Bose–Hubbard model on the square lattice at fixed chemical potential: moment bootstrap

Each site of the infinite square lattice holds any number of bosons, n = b†b. A site has 4 neighbours.
H = −Σ_⟨ij⟩ (b_i†b_j + h.c.) + 10 Σ n_i(n_i − 1) − 8 Σ n_i.
Bound e, the lowest energy per site over all particle numbers.

Bounds and proved ranges are rounded outwards (lower ends down, upper ends up). Gaps come from the rounded bounds.

For a first lower bound, dropping (b_i − b_j)†(b_i − b_j) ≥ 0 from every bond leaves 10n(n − 1) − 12n on each site. For n = 0, 1, 2, … this convex function starts 0, −12, −4, 24, so e ≥ −12.

Trial states give the upper bounds −8.067 from a mean-field product with ⟨n⟩ = 1.00 and |⟨b⟩| = 0.47; −8.214 from a product of clusters of 4 sites. A pair gas starts from n = 1 everywhere, with energy −8. Exciting a bond to the normalized first-order correction to its two sites costs Δ = 20, with matrix element τ = 2. Let ψ be the square root of a distribution that excites disjoint bonds with weight y² each, y = 0.094. As ψ ≥ 0 and no off-diagonal element of H is positive, other hops can be dropped, and a bond that is excited with probability w adds at most w(Δ − 2τ/y). The monomer–dimer recursion gives w ≥ 0.008326. With 2 bonds per site that adds at most −0.375, so e ≤ −8.375.

The bootstrap works with the moments of a large periodic lattice's ground state, which stays a ground state when averaged over the space group, complex conjugation and the global phase. Let 1 be a neighbour of site 0, and average over the choices. Then
e = −8⟨n⟩ + 10⟨b†²b²⟩ − 4⟨b₀†b₁⟩.
Minimizing this under constraints that the ground state obeys gives a lower bound. For any operators O, the matrix ⟨O†O′⟩ is positive (positivity), and ⟨[H, O]⟩ = 0 (stationarity). As no O can lower the energy, the matrix G(O, O′) = ½⟨O†[H, O′] + O′†[H, O]⟩ is positive too (stability). For example,
G(b, b) = 8⟨n⟩ − 20⟨b†²b²⟩ + 4⟨b₀†b₁⟩
G(b†, b†) = −8 + 32⟨n⟩ + 20⟨b†²b²⟩ − 4⟨b₀†b₁⟩
G(n, n) = 4⟨b₀†b₁⟩
G(b², b²) = −4⟨b†²b²⟩ − 40⟨b†³b³⟩ + 8⟨b₀†²b₀b₁⟩
G(b†b², b†b²) = −12⟨b†²b²⟩ − 52⟨b†³b³⟩ − 20⟨b†⁴b⁴⟩ + 8⟨b₀†²b₀b₁⟩ + 4⟨b₀†³b₀²b₁⟩
G(b†², b†²) = 8 + 256⟨n⟩ + 244⟨b†²b²⟩ + 40⟨b†³b³⟩ − 16⟨b₀†b₁⟩ − 8⟨b₀†²b₀b₁⟩
G(b, b†b²) = −12⟨b†²b²⟩ − 20⟨b†³b³⟩ + 4⟨b₀†²b₀b₁⟩

The first rung is positivity for the operators 1, b₀², b₀³, and b, b† and n on site 0 and its 4 neighbours. Later rungs add stationarity and stability, which grow with the moments in use, and these groups of operators with their adjoints (not counting any that the first rung has):
hops (8 operators): b_i†b_j, n_j on bonds at site 0
far (40 operators): b within three steps
two-step (28 operators): b_i†b_k for two-step paths that contain site 0
cubics (42 operators): b_i, n_i b_i, n_i b_j, b_i†b_j² on the hops' bonds
pairs (17 operators): b_i², b_i b_j there
quartics (25 operators): b_i†²b_i², b_i†²b_i b_j, n_i n_j there
integers: ⟨O†(n₀ − m)(n₀ − m − 1)O′⟩ is positive, for m = 0…3 and O of degree 2 or less
Each dual certificate is checked in interval arithmetic. Its residual is controlled by a priori bounds ⟨b†ᵏbᵏ⟩ ≤ 1.6, 0.97, 0.32, 0.17, … for k = 1, 2, …, which follow from G(bᵏ, bᵏ) ≥ 0.

Each row keeps the earlier constraints. Where there was a choice, the first column shows the gap that each candidate would leave, and the best was taken. Gaps to −8.375 are relative to the size of the best trial state's retained hopping energy, which is 0.709.
gap if added | added | moments | largest matrix | e ≥ | gap | seconds (other candidates excluded)
– | first rung | 9 | 6 | −12.101 | 526% | 0.02
– | stationarity and stability | 14 | 6 | −12.101 | 526% | 0.01
hops 92%, far 526%, two-step 304%, cubics 100%, pairs 526%, quartics 429%, integers 511% | hops | 51 | 14 | −9.028 | 92% | 0.03
far 92%, two-step 56%, cubics 61%, pairs 86%, quartics 52%, integers 92% | quartics | 124 | 39 | −8.747 | 52% | 0.09
far 52%, two-step 41%, cubics 46%, pairs 50%, integers 47% | two-step | 254 | 67 | −8.663 | 41% | 0.2
far 39%, cubics 31%, pairs 35%, integers 34% | cubics | 377 | 67 | −8.592 | 31% | 0.8
far 21%, pairs 29%, integers 29% | far | 580 | 67 | −8.522 | 21% | 2
pairs 19%, integers 19% | integers | 592 | 67 | −8.507 | 19% | 2
– | pairs | 592 | 67 | −8.507 | 19% | 2
The last rung has 66 stationarity equations. Its gap is 72% without stability, 40%* without quartics, 32% without cubics, 29% without far, 28% without hops, 24% without two-step and still 19% without any one of stationarity, integers or pairs. An asterisk means that the solver stalled short of the optimum, and the entry is the best that was certified with those constraints or some of them.

Some optimal moments of the first and last rungs follow. They are uncertified, and quantities at an optimum use their unrounded values. Extremizing a moment on the last rung, with the energy held below the best trial state's, proves a range for it. A dash marks a first-rung moment that isn't in e.
moment | first rung | last rung | proved range
⟨n⟩ | 1.100 | 1.003 | 0.957 to 1.044
⟨b†²b²⟩ | 0.11 | 0.08 | 0.03 to 0.15
⟨b₀†b₁⟩ | 1.10 | 0.33 | 0.17 to 0.44
⟨n₀n₁⟩ | – | 0.99 | 0.89 to 1.08
⟨b†³b³⟩ | – | 0.0015 | 0.0000002 to 0.0039
At the last optimum, G(b, b†b²)² ≤ G(b, b) G(b†b², b†b²) reads 0.301² ≤ 7.66 × 0.414. The bounds leave open whether the density is exactly 1. In all, −8.507 ≤ e ≤ −8.375. Fitted to the last rung's moments, the operator A ≈ b₀ + 8.25n₀b₀ − 0.93 Σ_j b_j + 0.064n₀ Σ_j b_j − 0.67 Σ_j n_j b_j has ⟨A†A⟩ = 0.017 before rounding, against 1.0 for its first term alone, so its square is a nearly tight constraint.

With stationarity, stability, hops, quartics and two-step added, at other chemical potentials:
coefficient of Σ n | e ≥ | trial state's e | ⟨n⟩
2 | −0.49 | −0.35 | 0.19 to 0.54
−3 | −3.89 | −3.45 | 0.62 to 1.02
−13 | −13.87 | −13.45 | 0.95 to 1.38
−18 | −20.51 | −19.94 | 1.22 to 1.73